Bose–Hubbard model on the trellis lattice at filling 1

Each site of the infinite trellis lattice (the 3.3.3.4.4 tiling, of ladders joined by zigzag bonds) holds any number of bosons, n = b†b. A site has 2 leg bonds, 1 rung bond and 2 zigzag bonds.
H = −Σ_leg K_ij − ½ Σ_rung K_ij − 2 Σ_zigzag K_ij + Σ u_i, with K_ij = b_i†b_j + h.c. and u = 30n(n − 1).
Bound e, the lowest energy per site at mean density ⟨n⟩ = 1.

Bounds and percentage ranges are rounded outwards (lower ends down, upper ends up). Gaps and other percentages come from the printed numbers.

Anderson's bound writes H as a sum of overlapping cluster Hamiltonians h, each at least its lowest level. A chemical potential handles the density: replacing u by v = u − 4n shifts e by −4. Each h conserves N = Σ n, so small N can be diagonalized (levels at or near the minimum are rounded down, to certified floors). For the tail of large N, h is bounded by a sum of one-site floors, since ±K_ij ≤ n_i + n_j.
A leg bond has h = −K₁₂ + (2/13)(v₁ + v₂). On |1, 1⟩, |2, 0⟩ (symmetrized) it is [−16/13, −2; −2, 8]. For N = 0…2 the lowest levels are 0, −1.615, −1.6455. For whole n the floor is (60/13)n² − (81/13)n ≥ 8n − 10 on each end, so h ≥ 8N − 20, which is at least 4 from N = 3 on.
A rung bond has 1/2 times the h of a leg bond.
A zigzag bond has 2 times the h of a leg bond.
So e ≥ 4 − 1.6455 + 1/2 × (−0.8228) − 3.291 ≥ −1.348.

Trial states bound e from above. The best Gutzwiller product of one-site states that was found has n = 1. On-site energy 0 and hopping 0 give e ≤ 0.000. Products of clusters of 2 sites, holding 1/2 of the zigzag bonds, give −0.132. Those of 3 sites, holding 1/3 of the leg bonds and 2/3 of the zigzag bonds, give −0.212. Those of 4 sites, holding 1/2 of the leg bonds and 3/4 of the zigzag bonds, give −0.253. A pair gas starts from n = 1 everywhere, with energy 0. Exciting a bond to (|2, 0⟩ + |0, 2⟩)/√2 costs Δ = 60, with matrix element τ = 2, 1 and 4 on leg, rung and zigzag bonds. Let ψ be the square root of a distribution that excites disjoint bonds with weight y² each, y = 0.033, 0.016 and 0.065. As ψ ≥ 0 and no off-diagonal element of H is positive, other hops can be dropped, and a bond that is excited with probability w adds at most w(Δ − 2τ/y). The monomer–dimer recursion gives w ≥ 0.001066, 0.0002506 and 0.004152. With 1, 1/2 and 1 bonds per site that adds at most −0.335, so e ≤ −0.335.

In the table, a cluster's bonds first have equal weights within a class, each with its share of its ends. Then each u, n and bond gets its own weight. The chemical potential is optimized for every entry. Sectors up to the listed N (lower for a row's smaller clusters) are certified one by one, on symmetric states, which hold the lowest level by Perron–Frobenius. A star is all the bonds at one site. A star's rim is the bonds among its tips. Gaps from the reweighted bounds to −0.335 are relative to T = 0.656, the size of the retained hopping energy in the pair gas.
clusters | sites | N ≤ | states in the largest sector | e ≥ (equal) | e ≥ (reweighted) | gap | seconds
bonds | 2, 2, 2 | 24 | 13 | −1.348 | −1.348 | 154% | 0.2
triangles + rung bonds | 3, 2 | 6 | 16 | −0.850 | −0.847 | 78% | 0.1
4-rings + zigzag bonds | 4, 2 | 8 | 45 | −1.192 | −1.186 | 130% | 0.08
two triangles on one bond + rung bonds | 4, 2 | 8 | 85 | −0.691 | −0.636 | 46% | 0.2
stars | 6 | 17 | 8316 | −0.557 | −0.431 | 15% | 8
stars with their rims | 6 | 17 | 13332 | −0.528 | −0.427 | 14% | 8

Once averaged over the lattice's symmetries, a state has the same ⟨n⟩, ⟨u⟩ and ⟨K⟩ throughout each class, and reweighting exploits that. The optimum of the equally weighted stars with their rims has these uncertified averages:
part | averages | its best share of the class's u or K
α: 1 site of degree 5 | ⟨n⟩ = 1.00, ⟨u⟩ = 0.68 | 0.80
β: 2 sites of degree 2 | ⟨n⟩ = 1.00, ⟨u⟩ = 0.48 | 0.05
γ: 1 site of degree 1 | ⟨n⟩ = 1.00, ⟨u⟩ = 0.10 | <0.01
δ: 2 sites of degree 3 | ⟨n⟩ = 1.00, ⟨u⟩ = 0.66 | 0.15
2 leg bonds α–β | ⟨K⟩ = 0.28 | 1.00
1 rung bond α–γ | ⟨K⟩ = 0.21 | 1.00
2 zigzag bonds α–δ | ⟨K⟩ = 0.35 | 0.94
2 zigzag bonds β–δ | ⟨K⟩ = 0.44 | 0.06
1 leg bond δ–δ | ⟨K⟩ = 0.28 | <0.01
After reweighting, ⟨u⟩ = 0.29 to 0.53 on sites, ⟨K⟩ = 0.24 on leg bonds, ⟨K⟩ = 0.14 on rung bonds and ⟨K⟩ = 0.34 on zigzag bonds. Leaving the weights of n, of u or of the bonds unoptimized gives −0.489, −0.520 or −0.496. With all weights free, also making equivalent sites agree on every P(n) up to n = 4 gives −0.426. Thus −0.426 ≤ e ≤ −0.335, and the Gutzwiller bound is too high by 51% to 65% of T.

With the hopping scaled by s, using reweighted two triangles on one bond + rung bonds:
s | e ≥ | Gutzwiller e ≤ | its largest |⟨b⟩|
1/4 | −0.035 | 0.000 | 0
1/2 | −0.145 | 0.000 | 0
3/4 | −0.342 | 0.000 | 0
5/4 | −1.036 | 0.000 | 0
3/2 | −1.547 | 0.000 | 0
2 | −2.906 | −0.470 | 0.56
As e is concave in s, the true hopping energy at s = 1 is at least (−1.547 + 0.335)/0.5 = −2.424 and at most (−0.335 + 0.035)/0.75 = −0.4.